Six quantum particles joined as a ring of six: bounds from springs

Six distinguishable particles of mass 1, except that number 6 has mass 2, move in the two-dimensional continuum at zero total momentum. They are bonded along 12, 16, 23, 34, 45, 56, and H = Σpᵢ²/2mᵢ + Σ_bonds v(r), with ħ = 1. Bound the ground-state energy E for v = −1/r and v = r.

Bounds are rounded outwards (lower ones down, upper ones up), and the constants in their formulas in the safe direction. Percentages come from the printed numbers.

If the kinetic energy is at least Σap², with each p conjugate to its bond, then E is at least the sum of the lowest levels e(a) of ap² + v. The naive split divides each particle's 1/2m equally among its bonds. Any springs kr²/2 on the bonds give a split that wastes nothing: if their ground state has ⟨r²⟩ = D on a bond, then a = kD²/2 and p = Σₗ⟨rₗ·r⟩pₗ/⟨r²⟩ (optimized Hall–Post). In the tables D, a and e are rounded down in turn, and sums count each bond of a row. For k = 1 the normal modes' z = ω² solve (z − 1)(z − 3)(z³ − 7z² + 14z − 7) = 0, and are 0.753, 1, 2.45, 3, 3.80, so Σω = ΣD ≈ 7.11.
bonds | naive a | D | a
12, 45 | 1/4 + 1/4 = 1/2 | 1.237646 | 0.765883
16, 56 | 1/4 + 1/8 = 3/8 | 1.075406 | 0.578249
23, 34 | 1/4 + 1/4 = 1/2 | 1.243616 | 0.773290

For v = −1/r, scaling gives e(a) = −1/a. The best springs obey k ∝ 1/D^(3/2), solved by iteration (0.04 s) and rounded.
bond | naive e | e at k = 1 | tuned k | D | a | e
12 (×2) | −2.0000 | −1.3057 | 0.61 | 1.5516 | 0.7342 | −1.3621
16 (×2) | −2.6667 | −1.7294 | 1 | 1.1138 | 0.6202 | −1.6124
23 (×2) | −2.0000 | −1.2932 | 0.56 | 1.6379 | 0.7511 | −1.3314
Summing over bonds gives E ≥ −13.3334 (naive), −8.6566 (k = 1) and −8.6118 (tuned k). Parabolas α + 0.523 kr²/2 that touch v lie above it, so envelope theory gives Σα + Σω ≤ −6.4592 + 5.9551 × √0.523, and E ≤ −2.1525. A Gaussian with variances sD has ⟨H⟩ ≤ 1.4888/s − 6.3460/√s, so E ≤ −6.7624 at s = 0.22. Write it as exp(−ρ²/4s). Any function of this hyperradius ρ sees at most −0.59552∇² − 18.517/ρ in 10 dimensions, the operator that reproduces those terms, so E ≤ −7.1082. A sum of 50 Gaussians reaches −8.0992 (11 s).
Thus −8.6118 ≤ E ≤ −8.0992. Relative to the best upper bound, the three splits fall short by 65%, 6.9% and 6.3%, and the envelope misses by 73%. Tuning the springs closes 8% of the gap left at k = 1.

For v = r, scaling gives e(a) ≥ 1.73721 a^(1/3). The best springs obey k ∝ 1/√D, solved by iteration (0.04 s) and rounded.
bond | naive e | e at k = 1 | tuned k | D | a | e
12 (×2) | 1.3788 | 1.58942 | 0.92 | 1.285614 | 0.760289 | 1.58554
16 (×2) | 1.2527 | 1.44729 | 1 | 1.082499 | 0.585902 | 1.45365
23 (×2) | 1.3788 | 1.59453 | 0.91 | 1.300810 | 0.769908 | 1.59220
Summing over bonds gives E ≥ 8.0206 (naive), 9.26248 (k = 1) and 9.26278 (tuned k). Parabolas α + 0.948 kr²/2 that touch v lie above it, so envelope theory gives Σα + Σω ≤ 3.3607 + 6.8981 × √0.948, and E ≤ 10.0771. A Gaussian with variances sD has ⟨H⟩ ≤ 1.7246/s + 8.3091 √s, so E ≤ 9.2976 at s = 0.556. Functions of its hyperradius see at most −0.68984∇² + 2.6940 ρ in 10 dimensions, so E ≤ 9.2876. A sum of 50 Gaussians reaches 9.2704 (6.1 s).
Thus 9.26278 ≤ E ≤ 9.2704. Relative to the best upper bound, the three splits fall short by 13%, 0.085% and 0.082%, and the envelope misses by 8.7%. Tuning the springs closes 4% of the gap left at k = 1.